Four-photon Rabi model with a Kerr term: can a converged truncation be trusted?

A doublet (σz = ±1, σ₊ = σ₋† = |↑⟩⟨↓|) couples to an untruncated oscillator a. In units of a's quantum,
H = a†a + 1.5σz + 0.005a†²a² + 0.002(a⁴ + a†⁴)(σ₊ + σ₋).
Among the states that H connects to |2,↓⟩ (two quanta), the lowest level seems to settle when a few are kept. Is that plateau the sector's ground energy?

Bounds are rounded outwards (lower ones down, upper ones up). Gaps and percentages come from the printed numbers, and the percentage for the plateau is rounded up.

a⁴σ₊ annihilates |2,↓⟩, and a†⁴σ₊ and a†⁴σ₋ alternately generate |2,↓⟩, |6,↑⟩, |10,↓⟩, |14,↑⟩, |18,↓⟩, …. In this chain d(n) = ⟨n|H|n⟩ and β(n) = ⟨n−1|H|n⟩², counting sites from 0.
|8j+2,↓⟩: d(2j) = (8j+2) − 1.5 + 0.005(8j+2)(8j+1) = 0.32j² + 8.12j + 0.51, β(2j) = 0.000004(8j+2)(8j+1)(8j)(8j−1).
|8j+6,↑⟩: d(2j+1) = (8j+6) + 1.5 + 0.005(8j+6)(8j+5) = 0.32j² + 8.44j + 7.65, β(2j+1) = 0.000004(8j+6)(8j+5)(8j+4)(8j+3).
Thus d = 0.51, 7.65, 8.95, 16.41, 18.03, 25.81, 27.75, 35.85, … and β = 0, 0.00144, 0.02016, 0.096096, 0.29376, 0.70224, 1.4352, 2.63088, ….

Cut after sites 1, 2, 3, 4, 6 and 8, the chain gives the upper bounds 0.50979833, 0.50979826, 0.50979826, 0.50979826, 0.50979826 and 0.50979826.

Further along, a flat wave of alternating sign has about this energy:
n | (d(n) + d(n+1))/2 | β(n+1) | β(n+2) | mean d minus both √β
2 | 12.68 | 0.096096 | 0.29376 | 11.8
4 | 21.92 | 0.70224 | 1.4352 | 19.9
10 | 53.48 | 15.66576 | 22.1088 | 44.8
20 | 118.88 | 203.86128 | 245.29824 | 88.9
40 | 297.68 | 2928.75792 | 3224.19552 | 187
100 | 1218.08 | 107084.70864 | 111383.72256 | 557
200 | 4032.08 | 1675569.73584 | 1709143.10496 | 1430
400 | 14460.08 | 26510532.75024 | 26775884.90976 | 4137

For any weight q > 0, a link can lower the energy by at most qψ(n)² + (β/q)ψ(n−1)², by a completed square. So H ≥ diag R, with R(n) = d(n) − q(n) − β(n+1)/q(n+1) and q(0) = 0. The weights q(2j) = 0.004(8j+2)(8j+1) and q(2j+1) = 0.004(8j+6)(8j+5) give, for n ≥ 1,
R(2j) = 0.32j² + 8.12j + 0.51 − 0.004(8j+2)(8j+1) − 0.001(8j+4)(8j+3) = 7.968j + 0.49,
R(2j+1) = 0.32j² + 8.44j + 7.65 − 0.004(8j+6)(8j+5) − 0.001(8j+8)(8j+7) = 7.968j + 7.474.
So the lowest energy is E ≥ R(0) = 0.498.

Now keep up to 3 sites exact. Beyond site 2, R(n) ≥ R(3) = 15.442 ≥ x = 0.50978, so there the pivots of H − x, eliminated inwards by p(n) = d(n) − x − β(n+1)/p(n+1), are at least q(n). From q(3) = 0.728, rounding down:
p(2): 8.44022 − 0.096096/0.728 → 8.30822
p(1): 7.14022 − 0.02016/8.30822 → 7.13779
p(0): 0.00022 − 0.00144/7.13779 → 0.00001
All are positive, so E ≥ 0.50978. Each row below is a separate certificate, whose pivots keep more digits than the worked ones. With S = d(0) − E ≈ 2.02e-4:
last site kept | lower (pivots) | upper (chain cut there) | gap/S | time
1 | 0.5097967 | 0.5097984 | 0.0084 | 5 ms
2 | 0.5097982564 | 0.5097982576 | 5.9e-6 | 5 ms

So the plateau is the lowest level, to within 0.002% of S. The last trial state peaks on site 0, |2,↓⟩, with ⟨a†a⟩ ≈ 2.00 and ⟨σz⟩ ≈ −1.000 (uncertified). The first bound is short by 5841% of S.